Sum-rule bounds on the Van Vleck susceptibility of H₂BLi

H₂BLi is planar (yz), with B–Li in that order along the twofold axis z. It has B–H = 1.22 Å, B–Li = 2.19 Å and ∠HBLi = 125°. Ĥ is the Coulomb Hamiltonian of 6 electrons (4 more are frozen) in 6 orbitals: 3a₁² 1b₂² 4a₁² of Hartree–Fock (RHF) in aug-cc-pVDZ, and the 3 virtual combinations spanning their coupled response to a magnetic field along x. Its rounded integrals define a finite-basis problem, not the continuum one. Energies are in Eh, with totals counted from E(RHF) = −33.215 Eh. The Fock levels are 3a₁ −0.606 (48% on B), 1b₂ −0.413 (51% on H), 4a₁ −0.261 (67% on B), v₁ 0.337, v₂ 0.413 and v₃ 0.814. Percentages are uncertified weights of orbitals on sets of like atoms and, below, of vectors in excitations i → a of the RHF determinant (only the largest are listed).

ψ is the lowest of 92 ¹A₁ states (in C₂v). An excited state n, at ω above it, has strength s = |⟨n|L_x|ψ⟩|², with the electrons' angular momentum taken about the centre of nuclear charge. Bound ξ_xx = ½Σs/ω in atomic units, from the sums m_k = Σsωᵏ, which are expectation values in ψ, and a sharp floor under ω. Bounds are rounded outwards. Widths are taken from the printed bounds; other table entries, intermediate steps and diagnostics use unrounded values.

L_x takes ψ into 83 excited ¹B₂ states, as 70% 1b₂ → v₂, 20% 3a₁ → v₃ and 7.5% 4a₁ → v₁. The lowest (99% 4a₁ → v₁) has ω ≥ Δ = 0.383. Both ψ and Δ come from an untimed diagonalization, and are then verified. The sums are m₀ = 5.86949, m₁ = 3.67406, m₂ = 2.56702 and m₃ = 2.04734. Putting every ω at Δ gives Unsöld's ξ_xx ≤ ½m₀/Δ = 2.9347/0.383 ≈ 7.67. The mean is a₁ = m₁/m₀ = 0.62596, so by convexity ξ_xx ≥ 2.9347/0.62596 ≈ 4.68. With the variance b₁² = m₂/m₀ − a₁² ≈ 0.04552, the worst case is a 2×2 matrix with elements a₁, b₁ and a* that has one level at Δ. That needs a* = 0.383 + 0.04552/(0.62596 − 0.383) ≈ 0.5704, so ξ_xx ≤ 2.9347/(0.62596 − 0.04552/0.5704) ≈ 5.38. From m₃ the true element is a₂ ≈ 1.023, and 2.9347/(0.62596 − 0.04552/1.023) ≈ 5.047 is a lower bound again. In general the sums through m_2k fix k Lanczos steps, and ξ_xx = ½m₀/(a₁ − b₁²/(a₂ − b₂²/…)). As the derivatives of 1/ω alternate in sign, this is too low when cut off after a_k (Gauss), and too high when closed by the a* that puts a pole at Δ (Radau):
k | a_k | b_k | a* | ξ_xx ≥ | ≤ | width/middle
1 | 0.6260 | 0.2134 | 0.5704 | 4.68 | 5.38 | 14%
2 | 1.023 | 0.2555 | 0.5274 | 5.047 | 5.102 | 1.1%
3 | 1.204 | 0.6959 | 1.099 | 5.069 | 5.083 | 0.28%
4 | 1.314 | 0.5463 | 1.773 | 5.0796 | 5.0821 | 0.049%
5 | 1.932 | 0.5223 | 2.099 | 5.08181 | 5.08201 | 0.0039%

The 5 steps take 0.2 ms. At k = 2, Gauss puts the rounded strengths 4.933 at 0.533 and 0.937 at 1.116, and Radau 0.923 at 0.383, 4.312 at 0.594 and 0.634 at 1.199. The uncertified spectrum's main lines are 0.542 at 0.383 (99% 4a₁ → v₁), 4.42 at 0.558 (96% 1b₂ → v₂) and 0.762 at 1.093 (86% 3a₁ → v₃). Radau's pole at Δ gives 24% of its bound, and the real level 14% of ξ_xx. The upper side has 36% of the unrounded slack.

For comparison, coupled Hartree–Fock with all electrons and all of aug-cc-pVDZ gives ξ_xx = 6.72 (uncertified).

Changing B–Li from 2.19 Å, with new orbitals:
B–Li | Δ | m₀ | a₁ | b₁ | ξ_xx at k = 1 | at k = 5
1.90 Å | 0.390 | 5.311 | 0.6212 | 0.192 | [4.27, 4.80] | [4.57751, 4.57768]
2.60 Å | 0.322 | 6.836 | 0.6331 | 0.243 | [5.39, 6.61] | [5.98604, 5.98661]
3.00 Å | 0.239 | 7.947 | 0.6281 | 0.246 | [6.32, 8.37] | [7.0981, 7.0996]
3.50 Å | 0.172 | 9.541 | 0.6153 | 0.239 | [7.75, 11.22] | [8.8037, 8.8075]

So ξ_xx rises at each step from 1.90 Å to 3.50 Å.